Both bounds from the moments of r₁₂: masses 2 and 1 with the repulsion 1/(2r)

In the 3D continuum, two particles around a fixed centre have, in scaled units,
H = p₁²/4 + p₂²/2 − 1/r₁ − 1/r₂ + V, with V = 1/(2r₁₂).
Bound the lowest energy E.

Final and intermediate bounds are rounded outwards (lower ones down, upper ones up), with their terms rounded in the safe direction and Δ down. Gaps come from the printed bounds.

1. The bare state. Without V the ground state is φ = exp(−2r₁ − r₂), at −3/2, and the next level is 3/8 higher. That alone gives E ≥ −1.5. Convolving the two clouds gives u = r₁₂ the density −(128u/27 − 64u²/9)e^(−2u) + (128u/27 + 32u²/9)e^(−4u), so
⟨1/u⟩ = 22/27, ⟨u⟩ = 185/108, ⟨u²⟩ = 15/4, ⟨u³⟩ = 1439/144, ⟨u⁴⟩ = 1005/32, ⟨u⁵⟩ = 43705/384.

2. Lower bounds. For any f(u), write ⟨f⟩φ as fφ plus a part orthogonal to φ. A state's overlap with the first is limited by its ⟨V⟩, and with the second by its excitation energy, through Cauchy–Schwarz. So E ≥ −3/2 + Δ whenever 0 < Δ < 3/8 and ⟨f⟩²/Δ ≥ ⟨f²/V⟩ + Var f/(3/8 − Δ).
f = 1 is Bazley's choice: ⟨1/V⟩ ≤ 3.4260 allows Δ = 0.2918, so E ≥ −1.2082.
f = 1 − 0.09u: f² = 1 − 0.18u + 0.0081u², ⟨f⟩ ≥ 0.84583, ⟨f²/V⟩ ≤ 2.2379 and Var f ≤ 0.006608. As 0.84583²/0.3064 ≥ 2.2379 + 0.006608/(3/8 − 0.3064), E ≥ −1.1936.
f = 1 − 0.1u + 0.004u²: f² = 1 − 0.2u + 0.018u² − 0.0008u³ + 0.000016u⁴, ⟨f⟩ ≥ 0.84370, ⟨f²/V⟩ ≤ 2.2391 and Var f ≤ 0.005580. As 0.84370²/0.3067 ≥ 2.2391 + 0.005580/(3/8 − 0.3067), E ≥ −1.1933.

3. Upper bounds. The trial state g(u)φ lies ⟨(3/4)g′² + Vg²⟩/⟨g²⟩ above −3/2.
g = 1: E ≤ −3/2 + 0.40741 ≤ −1.0925.
g = 1 + 0.4u: g² = 1 + 0.8u + 0.16u² and g′² = 0.16, so E ≤ −3/2 + (0.12 + 0.94445)/2.9703 ≤ −1.1416.
g = 1 + 0.2u + 0.06u²: g² = 1 + 0.4u + 0.16u² + 0.024u³ + 0.0036u⁴ and g′² = 0.04 + 0.048u + 0.0144u², so E ≤ −3/2 + (0.1322 + 0.80744)/2.6380 ≤ −1.1438.

Result: −1.1933 ≤ E ≤ −1.1438. Relative to the trial energy's rise above step 1, 0.3562, the gaps are 18.1% (constant f), 14.0% (linear f) and 13.9% (quadratic f). A large basis gives −1.1577 (uncertified), 0.0356 above the lower bound and 0.0139 below the upper.